Ground-state bootstrap of coupled anharmonic modes

On the whole of ℝ², with ħ = 1, H = 0.5p_x² + 0.125p_y² + V and
  V = 0.5x² + 0.25x⁴ + 0.5y² + 0.1y⁴ − 0.5xy − 0.1y³.
Bound the ground energy E₀ on both sides.

Bounds, including derived ones, are rounded outwards (lower ones down, upper ones up). Widths, growth factors and percentages come from the printed numbers, and keep two significant digits.

The partial derivatives of V are
  V_x = x³ + x − 0.5y
  V_y = 0.4y³ − 0.3y² − 0.5x + y
Stationarity, ⟨[H, O]⟩ = 0, gives
  O = xp_x: ⟨p_x²⟩ = ⟨x⁴⟩ + ⟨x²⟩ − 0.5⟨xy⟩
  O = yp_y: ⟨p_y²⟩ = 1.6⟨y⁴⟩ − 1.2⟨y³⟩ − 2⟨xy⟩ + 4⟨y²⟩
  O = p_x: ⟨x³⟩ + ⟨x⟩ − 0.5⟨y⟩ = 0
  O = p_y: 0.4⟨y³⟩ − 0.3⟨y²⟩ − 0.5⟨x⟩ + ⟨y⟩ = 0
So E₀ = ⟨ε⟩, with ε = 0.75x⁴ + 0.3y⁴ − 0.25y³ + x² − xy + y².

Every state has ⟨O†O⟩ ≥ 0, and the ground state also has ⟨O†[H, O]⟩ ≥ 0, as O cannot lower its energy. For O = ∂_x + W, with a polynomial W, these are ⟨P⟩ ≥ 0 and ⟨N⟩ ≥ 0, where
  P = xV_x + W² − W_x, N = ½V_xx − 2WV_x + 0.5W_x² + 0.125W_y², and likewise in the other variables, with their own ⟨p²⟩ from above as the first term of P.

From below:
  O = ∂_x + 1.2x − 0.3y: P₁ = x⁴ + 2.44x² − 1.22xy + 0.09y² − 1.2
  O = ∂_y − 0.1 − 0.3x + 2y − 0.2y²: P₂ = 1.64y⁴ + 0.12xy² − 2y³ + 0.09x² − 3.2xy + 8.04y² + 0.06x − 1.99
  ε − 0.5P₁ − 0.125P₂ = 0.25x⁴ + 0.095y⁴ − 0.015xy² − 0.23125x² + 0.01xy − 0.05y² − 0.0075x + 0.84875
This equals 0.774 + vᵀGv, where the positive pivots of G's Gaussian elimination show that it is a sum of squares:
  v = (y², xy, x², x, 1), G = [0.095, 0, −0.007, −0.0075, −0.025; 0, 0.014, 0, 0, 0.005; −0.007, 0, 0.25, 0, −0.12; −0.0075, 0, 0, 0.00875, −0.00375; −0.025, 0.005, −0.12, −0.00375, 0.07475], pivots ≈ 0.095, 0.014, 0.25, 0.0082, 0.0025
Hence E₀ ≥ 0.774.

Give weight 1 to x and y and weight 2 to each momentum. Both conditions, for all O up to a total weight, and stationarity, for products of two such O, form a semidefinite program in the moments. Its least and greatest ⟨H⟩ bound E₀, and its duals are checked exactly. The width between the bounds is relative to the zero-point energy, E₀ − min V ≈ 0.875.

constraints | free moments | lower | upper | width | seconds
⟨V⟩ with position moments only | 14 | −0.0001 | none | — | 0.01
weight 2, without ⟨O†[H, O]⟩ ≥ 0 | 11 | 0.789 | none | — | 0.01
weight 2 (8 operators) | 17 | 0.789 | 1.002 | 0.24 | 0.02
weight 3 (16 operators) | 35 | 0.87416 | 0.8800 | 0.0067 | 0.08
weight 4 (30 operators) | 52 | 0.8745566 | 0.874593 | 4.2×10⁻⁵ | 0.3
weight 5 (50 operators) | 85 | 0.874557750 | 0.874557769 | 2.2×10⁻⁸ | 2

Trial states give E₀ ≤ 0.886 (Hartree product) and E₀ ≤ 0.874557752 (44 oscillator states a variable). The bootstrap's upper bound passes the first at weight 3.

With constraints left out at weight 4, each bound's distance from the opposite end of the best interval, [0.874557750, 0.874557752], grows by the factor in brackets:

restriction | lower | upper
momenta appear in no product | 0.8730 (×1400) | 0.974 (×2800)
no product of two momenta | 0.8745484 (×8.1) | 0.874611 (×1.5)
⟨O†O⟩ only without momenta | 0.757 (×1.0×10⁵) | 0.8784 (×110)
⟨O†[H, O]⟩ ≥ 0 only to weight 3, stationarity kept | 0.87418 (×330) | 0.8800 (×150)
no O of weight 4 acts on x | 0.87420 (×310) | 0.8791 (×130)

The same constraints bound other means. The further columns are uncertified.

mean of | certified at weight 4 | a loose optimum at weight 2, without ⟨O†[H, O]⟩ ≥ 0 | Hartree product state
x | [0.01495, 0.01504] | 0.014 | 0.015
y | [0.05998, 0.06003] | 0.066 | 0.058
x² | [0.36265, 0.36281] | 0.44 | 0.36
y² | [0.24005, 0.24008] | 0.27 | 0.23
xy | [0.04396, 0.04401] | 0.066 | 0.00086
x⁴ | [0.36955, 0.36976] | 0.19 | 0.36
p_x² | [0.71035, 0.71044] | 0.59 | 0.71

The covariance of x and y is in [0.04305, 0.04312], so they are correlated. The variance of x is at least 0.362, so the dipole sum rule makes its polarizability at least 4 × 0.362² ≥ 0.524. A Gaussian with variances 0.35 and 0.22, centred at (0.01, 0.06), gives E₀ ≤ 0.8887, above the best upper bound by 1.6% of the zero-point energy.